Second-order bounds on the inverse-distance sum at C in triplet dichlorocarbene

Dichlorocarbene, CCl₂, lies in the yz plane, with z pointing from C along the bisector of its two equal bonds. It has C–Cl = 1.69 Å and ∠ClCCl = 128°. Ĥ is the Coulomb Hamiltonian of 14 electrons (26 more are frozen) in 10 orbitals: 7a₁² 6b₂² 2b₁² 8a₁² 2a₂² 7b₂² 9a₁¹ 3b₁¹ of Hartree–Fock (ROHF) in cc-pVDZ, and the 2 virtual combinations closest to the STO-3G space. Its rounded integrals define a finite-basis problem, not the continuum one. Energies are in Eh, with totals counted from E(ROHF) = −956.764 Eh. The spin-averaged Fock levels are 7a₁ −0.777 (70% on Cl), 6b₂ −0.620 (72% on Cl), 2b₁ −0.548 (89% on Cl), 8a₁ −0.547 (91% on Cl), 2a₂ −0.493 (100% on Cl), 7b₂ −0.479 (100% on Cl), 9a₁ −0.207 (84% on C), 3b₁ −0.122 (89% on C), 10a₁ 0.301 (53% on C) and 8b₂ 0.448 (59% on C). Percentages are uncertified weights of orbitals on sets of like atoms and, below, of vectors in excitations i → a of the ROHF determinant (only the largest are listed).

ψ is the lowest of 1748 ³B₁ states (in C₂v), and A is the inverse-distance sum at C, Σ1/r over the active electrons, with r measured from the C nucleus (in a₀⁻¹). Operators are projected on these states. Enclose ⟨A⟩ in ψ with a width quadratic in the error of the trial states φ: configuration interaction truncated by excitation rank. A sharp floor under the second level may be used. Bounds are rounded outwards. Widths are taken from the printed bounds; other table entries, intermediate steps and diagnostics use unrounded values.

As exceptions, shares of the width and ratios quoted in the text come from the printed numbers. The bound s on the sine of φ's angle to ψ is rounded up.

The one-electron matrix of A has the rounded eigenvalues 0.286, 0.289 (×2), 0.292, 0.294, 0.314, 0.808, 0.838, 0.9, 0.959. Filling the unrounded ones from either end with 8 up spins and 6 down spins gives A₋ = 5.17 ≤ A ≤ A₊ = 8.81. The second ³B₁ level (62% 8a₁ → 9a₁), rounded down, is β = 0.241. A verified Cholesky factorization of Ĥ − β plus a rank-one term proves that only ψ lies below it (this step needs the whole matrix, and is not timed below). Let E and a be the means in φ, r = (Ĥ − E)φ, σ = ‖r‖ and f = (A − a)φ. By Temple and Eckart, the sine of φ's angle to ψ is at most s = σ/√(σ² + (β − E)²).

For x ⊥ φ, subtracting [Ĥ, |x⟩⟨φ| − |φ⟩⟨x|] from A leaves ⟨A⟩ unchanged since ψ is an eigenstate (the hypervirial theorem). In φ, the mean becomes a′ = a − 2⟨r, x⟩ and the spread ρ = ‖f − Kx‖, where K is Ĥ − E projected off φ. Splitting ψ along and across φ then puts ⟨A⟩ between a′ ∓ 2sρ + s²(A∓ − a′ ∓ 2σ‖x‖), and solving Kx ≈ f removes the term linear in s.

CISDTQ has E = −0.0417 and σ = 0.01049, so s = 0.01049/√(0.01049² + 0.2827²) ≈ 0.0371. It has a = 5.98734, ‖f‖ = 0.5110 and ⟨r, f⟩ = 6.31×10⁻⁵. On f, K has mean 0.83679 and root mean square 0.84863, so the best multiple is x = (0.83679/0.84863²) f = 1.16 f, with ρ = 0.5110×√(1 − (0.83679/0.84863)²) ≈ 0.0851. With x minimizing ρ among m vectors f, Kf, …:
m | ms | ρ | ‖x‖ | a′ | 2sρ | lower | upper
0 | – | 0.511 | 0 | 5.98734 | 0.0379 | 5.948 | 6.030
1 | 14 | 0.0851 | 0.594 | 5.98719 | 0.00631 | 5.979 | 5.998
2 | 33 | 0.0664 | 0.608 | 5.98736 | 0.00492 | 5.981 | 5.997
4 | 55 | 0.0280 | 0.644 | 5.98727 | 0.00207 | 5.9840 | 5.9933
8 | 84 | 0.00547 | 0.662 | 5.98729 | 0.000406 | 5.9857 | 5.9916
16 | 130 | 0.000212 | 0.664 | 5.98729 | 1.57×10⁻⁵ | 5.9861 | 5.9913

At m = 16 the bounds are 5.98729 − 1.57×10⁻⁵ − 0.00137×(0.817 + 0.014) and 5.98729 + 1.57×10⁻⁵ + 0.00137×(2.823 + 0.014). The two terms in ρ are then 0.60% of the width, against 92% at m = 0. The last x is 27% 7a₁ → 10a₁, 27% 6b₂ → 8b₂ and 14% 8a₁ → 9a₁, and its largest contributions to a′ − a are −1.4×10⁻⁵ (7a₁² 6b₂² 2b₁ → 3b₁ 10a₁² 8b₂²), −1.2×10⁻⁵ (7a₁² 6b₂² 8a₁ → 9a₁ 10a₁² 8b₂²) and −7.9×10⁻⁶ (7a₁² 6b₂ 2b₁ 8a₁ → 9a₁ 3b₁ 10a₁² 8b₂).

Diagonalization gives 5.9873020, from which these errors are counted. Each row uses the first m within 15% of its best width, and the last column divides its width by 0.0463, the distance from ROHF's 5.9410 to the uncertified true 5.9873 (A₋ or A₊ marks a bound no better than that):
φ | dimension | σ | s | error of a | of the last a′ | width at m = 0 | m used | lower | upper | relative width
ROHF | 1 | 0.240 | 0.706 | −0.046 | −0.0048 | 3.0 | 2 | 5.2 | 7.7 | 54
CIS | 17 | 0.235 | 0.694 | −0.042 | −0.0046 | 3.0 | 2 | 5.2 | 7.7 | 54
CISD | 160 | 0.0657 | 0.228 | 0.0044 | −0.00077 | 0.67 | 8 | 5.93 | 6.15 | 4.8
CISDT | 656 | 0.0333 | 0.117 | −0.0017 | −0.00011 | 0.30 | 8 | 5.974 | 6.028 | 1.2
CISDTQ | 1351 | 0.0105 | 0.0371 | 3.8×10⁻⁵ | −1.0×10⁻⁵ | 0.082 | 16 | 5.9861 | 5.9913 | 0.11
CISDTQ5 | 1700 | 0.000419 | 0.00149 | 5.4×10⁻⁷ | −1.5×10⁻⁸ | 0.0032 | 16 | 5.9872997 | 5.9873086 | 0.00019

From CIS to CISDTQ5, s falls 470-fold, the plain width 940-fold and the corrected one 280000-fold. The ROHF value, 5.94099691, is first excluded by CISDT, and CISDTQ5 proves that correlation in this space raises ⟨A⟩ by 0.0463027 to 0.0463117 a₀⁻¹. Of the uncertified shift, 0.0463, changes of occupation (chiefly 7a₁ −0.017, 6b₂ −0.023, 8a₁ −0.008, 10a₁ +0.028 and 8b₂ +0.020) supply 0.0209. The other 0.0254 is off-diagonal, A_pq times the density matrix, with its largest terms from 8a₁–9a₁ (2×0.126×0.0322 ≈ 0.0081), 2b₁–3b₁ (2×0.152×0.0259 ≈ 0.0079) and 7a₁–10a₁ (2×0.253×0.0112 ≈ 0.0057).

Changing ∠ClCCl from 128°, with new orbitals, CISDTQ5 gives:
∠ClCCl | ROHF | range | s | m | ρ | a′ | lower | upper
90° | 5.938 | [5.19, 8.86] | 0.0018 | 16 | 0.00016 | 5.982981 | 5.982978 | 5.982991
120° | 5.937 | [5.17, 8.82] | 0.0016 | 16 | 0.00014 | 5.9833073 | 5.9833048 | 5.9833147
140° | 5.948 | [5.16, 8.79] | 0.0016 | 16 | 0.00011 | 5.9947299 | 5.9947275 | 5.9947373
160° | 5.966 | [5.14, 8.75] | 0.0026 | 32 | 1.5×10⁻⁷ | 6.011993 | 6.011987 | 6.012011

So ⟨A⟩ rises at each step from 90° to 160°.